Lower bounds from smaller clusters, for d K⁺ d̄ π⁻

Four point charges move in continuous three-dimensional space, with H = Σ pᵢ²/2mᵢ + Σᵢ<ⱼ qᵢqⱼ/rᵢⱼ and ħ = 1. Particles 1 to 4 are d, d̄, K⁺, π⁻, with charges +1, −1, +1, −1 and masses 17.75, 17.75, 4.672, 1.321 in muon masses, so that energies are in muonic hartree. Only Coulomb forces act, and nothing decays. E is the bottom of the spectrum, at zero total momentum. Labels such as 12 name groups of particles. Bound E by splitting H.

Bounds are rounded outwards (lower ones down, upper ones up), with the hydrogen molecules' inverse masses and each ν in the sums over pairs rounded down. Gaps, and percentages of them, come from the printed numbers.

If H is split into pieces, E is at least the sum of their ground energies. An attraction −g/r with kinetic energy νk²/2, where the momentum k is conjugate to the separation, has the ground energy −g²/(2ν). An isolated pair has ν = 1/mᵢ + 1/mⱼ:
attracting pairs | g | ν | energy alone
12 | 1 | 1/17.75 + 1/17.75 | −4.438
14 | 1 | 1/17.75 + 1/1.321 | −0.6147
23 | 1 | 1/17.75 + 1/4.672 | −1.849
34 | 1 | 1/4.672 + 1/1.321 | −0.5149

Drop the repulsions (13, 24) and divide each particle's kinetic energy equally among its attractions. Rounded down, the pairs get ν₁₂ = 0.05633; ν₁₄ = 0.4066; ν₂₃ = 0.1351; ν₃₄ = 0.4855, so E ≥ −½[1/0.05633 + 1/0.4066 + 1/0.1351 + 1/0.4855] ≥ −14.837. Better, particle 1 gives all to 12; 2 gives all to 12; 3 gives all to 23; 4 gives 0.5 to 14 and 0.5 to 34. Then ν₁₂ = 0.1126; ν₁₄ = ν₃₄ = 0.3785; ν₂₃ = 0.2140, and E ≥ −½[1/0.1126 + 2 × 1/0.3785 + 1/0.2140] ≥ −9.419.

At zero total momentum p₁ can be eliminated, and any combination Σcₙpₙ with cⱼ − cᵢ = 1 (and c₁ = 0) is conjugate to the separation of i and j. A semidefinite program picks
k₁₂ = p₂ + 0.643p₃ + 0.467p₄, ν₁₂ = 0.1107
k₁₄ = 0.028p₂ + 0.093p₃ + p₄, ν₁₄ = 0.454
k₂₃ = −0.076p₂ + 0.924p₃ + 0.235p₄, ν₂₃ = 0.239
k₃₄ = −0.009p₂ − 0.182p₃ + 0.818p₄, ν₃₄ = 0.478
To three decimals, Σνk² is 0.112p₂² + 0.27p₃² + 0.811p₄² + 0.113p₂·p₃ + 0.113p₂·p₄ + 0.112p₃·p₄, and twice the kinetic energy is 0.113p₂² + 0.27p₃² + 0.813p₄² + 0.113p₂·p₃ + 0.113p₂·p₄ + 0.113p₃·p₄. Unrounded, the latter minus the former is positive semidefinite. So E ≥ −½[1/0.1107 + 1/0.454 + 1/0.239 + 1/0.478] ≥ −8.757.

A triple can also keep part of a repulsion. Each takes a positive part of the kinetic form, which fixes its three ν (rounded here, with their shares of the isolated values; the rest of each is spent in triples that lack that pair). Its energy is at least inf (hφ)/φ for its Hamiltonian h and any φ > 0 (Barta). Here log φ is a polynomial of 255 terms in compactified distances, and Bernstein expansions verify the infimum. With optimized shares:
124: potential −0.45/r₁₂ − 0.91/r₁₄ + 0.9/r₂₄, with ν₁₂ = 0.05099 (45%), ν₁₄ = 0.20842 (26%), ν₂₄ = 0.07560 (9.3%). Its pair 14 alone would have −1.987, and the triple is above −1.9990.
123: potential −0.55/r₁₂ − 0.92/r₂₃ + 0.91/r₁₃, with ν₁₂ = 0.06165 (55%), ν₂₃ = 0.17250 (64%), ν₁₃ = 0.06733 (25%). Its pair 12 alone would have −2.453, and the triple is above −2.4696.
234: potential −0.08/r₂₃ − 0.5/r₃₄ + 0.1/r₂₄, with ν₂₃ = 0.06200 (23%), ν₃₄ = 0.46550 (48%), ν₂₄ = 0.23993 (29%). Its pair 34 alone would have −0.2685, and the triple is above −0.2700.
134: potential −0.09/r₁₄ − 0.5/r₃₄ + 0.09/r₁₃, with ν₁₄ = 0.3198 (39%), ν₃₄ = 0.4816 (50%), ν₁₃ = 0.0165 (6.1%). Its pair 34 alone would have −0.2596, and the triple is above −0.2607.
So E ≥ −1.9990 − 2.4696 − 0.2700 − 0.2607 ≥ −5.000.

Alternatively, keep all six forces. At each distance R of its nuclei, a hydrogen molecule's electrons lie above the clamped curve W(R), which includes 1/R and is bounded below separately. Let −ε(s) be the resulting lower bound on the nuclear motion sk²/2 + W, so that ε(0) = 1.1746. Let 2 and 4 play the molecule's electrons, with an inverse mass of at least a = 0.05633, and keep only the relative motion of 1 and 3, whose inverse masses, rounded down, add up to ν = 0.27033. Scaling gives s = ν/a ≥ 4.7, and E ≥ −ε/a = −1.0118/0.05633 ≥ −17.963. Better, give a share θ of the whole potential to this molecule, with a = 0.05633, and the rest to a second, of opposite charges, in which 1 and 3 play the electrons, with inverse mass b = 0.05633. What is left lets the nuclei vibrate with s = (0.27033 − 2b)/a ≥ 2.7 and (0.81333 − 2a)/b ≥ 12. So E ≥ −1.0118θ²/a − 1.0118(1 − θ)²/b, whose maximum, near θ = 0.500, is at least −8.982. The value ε = 1.0118 isn't set by the well, but is all that is proved about W beyond R = 170.

From above, the separately calculated fragments 12 + 34 give E ≤ −4.952, which 200 correlated Gaussians don't improve. Relative to that energy:
pieces | E ≥ | gap | seconds
pairs, equal shares | −14.837 | 200% | –
pairs, tuned shares | −9.419 | 90% | –
pairs, mixed momenta | −8.757 | 77% | 0.06
triples | −5.000 | 0.97% | 110
one hydrogen molecule | −17.963 | 263% | –
two hydrogen molecules | −8.982 | 81% | –
Thus −5.000 ≤ E ≤ −4.952, from the row for triples. Triples close 99% of the gap that pairs leave.

The rest is uncertified. The triples' own trial energies add up to −4.969, so up to about 65% of their gap comes from bounding them, and the rest from the splitting. With the repulsions dropped, the best triples would give about −8.62. The last column is the loss, relative to |E|, of the best splitting without that triple and its copies.
triple | loss without it
124 | 12%
123 | 33%
234 | under 0.5%
134 | under 0.5%